How much charge puts ArH¹⁸⁺'s 2pπ level at −50?

An electron in ℝ³ has H = −½Δ − λ(18/r_A + 1/r_B) in atomic units, with A and B fixed 0.1 apart. 2pπ is the lowest level with axial angular momentum 1. We enclose the coupling λ at which its energy is −50.

Bounds are rounded outwards (lower ones down, upper ones up), and the denominator ⟨P·WP⟩ is rounded down. Gaps come from the printed bounds.

Put ξ = (r_A+r_B)/0.1, η = (r_B−r_A)/0.1 and ψ = (x+iy)e^(−0.5ξ)P(ξ,η), with AB along z. Times 2r_Ar_B, the equation becomes LP = λWP, with W = 1.9ξ + 1.7η ≥ 0.2 and
LP = −(ξ²−1)(P_ξξ − P_ξ) − 4ξ(P_ξ − 0.5P) − (1−η²)(P_ηη − 0.25P) + 4ηP_η.
L is symmetric for the weight [(ξ²−1)(1−η²)]e^(−ξ), under which ξ and η are independent, with ⟨ξ⟩ = 7/2, ⟨ξ²⟩ = 15, ⟨η²⟩ = 1/5, ⟨η⁴⟩ = 3/35, ⟨η⁶⟩ = 1/21, ⟨η⁸⟩ = 1/33 and ⟨η¹⁰⟩ = 3/143.

λ is the lowest eigenvalue of this problem, and Temple's bound needs a floor ρ under the second. The values of 1/λ are the eigenvalues of the attraction relative to −½Δ + 50. For one charge Z they are (1/10)Z times 1/2 (once), 1/3, 1/4, …, from hydrogen's levels at m = 1. By Weyl's inequality, the sum's second is at most A's second plus B's first. So 1/λ₂ ≤ (9/5)(1/3) + (1/10)(1/2), and ρ = 20/13 will do. Adding the two top ones already gives λ ≥ 20/19.

L acts as
L(1) = 0.25 + 2ξ − 0.25η²,
L(η) = 4.25η + 2ξη − 0.25η³,
L(η²) = −2 + 10.25η² + 2ξη² − 0.25η⁴,
L(η³) = −6η + 18.25η³ + 2ξη³ − 0.25η⁵,
so P = 46 + 21η + 5η² + η³ has LP = 1.5 + 92ξ + 83.25η + 42ξη + 39.75η² + 10ξη² + 13η³ + 2ξη³ − 1.25η⁴ − 0.25η⁵ and WP = 87.4ξ + 78.2η + 39.9ξη + 35.7η² + 9.5ξη² + 8.5η³ + 1.9ξη³ + 1.7η⁴.
Then ⟨P·LP⟩/⟨P·WP⟩ ≈ 16942.49/16009.93, the mean, is between 1.05824 and 1.05825, so λ ≤ 1.05825. The residual f = LP − 1.06WP is
1.5 − 0.644ξ + 0.358η − 0.294ξη + 1.908η² − 0.07ξη² + 3.99η³ − 0.014ξη³ − 3.052η⁴ − 0.25η⁵.
Averaged over η, f² is about 3.611 − 2.373ξ + 0.4512ξ², and its exact coefficients give ⟨f²⟩ ≤ 2.08. The variance is at most ⟨f²/W⟩/⟨P·WP⟩, and W ≥ 0.2 puts that under 2.08/(0.2×16009.93) ≤ 0.000650. Temple's bound, mean − variance/(ρ − mean), is λ ≥ 1.05824 − 0.000650/(20/13 − 1.05825) ≥ 1.0568.

Goerisch's device recovers what W ≥ 0.2 wastes: for any polynomial w, ⟨f²/W⟩ ≤ 2⟨fw⟩ − ⟨Ww²⟩ + ⟨(f−Ww)²⟩/0.2. From 10.4 at w = 0, the best w of degrees (0,1) in ξ and η gives 4.28 (λ ≥ 1.05768), (1,2) gives 1.93 (λ ≥ 1.05798), (1,4) gives 1.13 (λ ≥ 1.05809), (2,6) gives 0.551 (λ ≥ 1.05816) and (4,8) gives 0.316 (λ ≥ 1.05819).

At w = 0, dropping any term but the 46 from 46 + 21η + 5η² + η³ leaves only λ ≤ 1.09 without 21η, [0.974, 1.060] without 5η² and [1.0557, 1.0583] without η³.

Lehmann's method maximizes Temple's bound over all P of given degrees in ξ and η, still with ρ = 20/13. The small w has the same degrees as P, and the large w, which the gap refers to, one more in ξ and two more in η. Each row raises whichever degree turns out to help more.
degrees | λ ≥ (small w) | λ ≥ (large w) | λ ≤ | gap/λ | time
(0,0) | none | 0.965 | 1.083 | 11% | 3 ms
(0,1) | 1.0070 | 1.0532 | 1.0590 | 0.55% | 6 ms
(0,2) | 1.05667 | 1.05801 | 1.05826 | 0.024% | 9 ms
(1,2) | 1.05781 | 1.05813 | 1.05825 | 0.011% | 20 ms
(1,3) | 1.058137 | 1.058200 | 1.058234 | 0.0032% | 30 ms
(2,3) | 1.058199 | 1.058220 | 1.058233 | 0.0012% | 60 ms
(3,3) | 1.0582175 | 1.0582277 | 1.0582326 | 0.00046% | 0.1 s
(4,3) | 1.0582237 | 1.0582302 | 1.0582325 | 0.00022% | 0.2 s
(5,3) | 1.0582260 | 1.0582312 | 1.0582325 | 0.00012% | 0.3 s

By scaling, charges 18 and 1 at the distance 0.1λ have the energy (−50)/λ². By the virial theorem, distance times energy falls as they part, so ArH¹⁸⁺ at 0.1 has 2pπ above (−50)/1.058231 ≥ −47.25.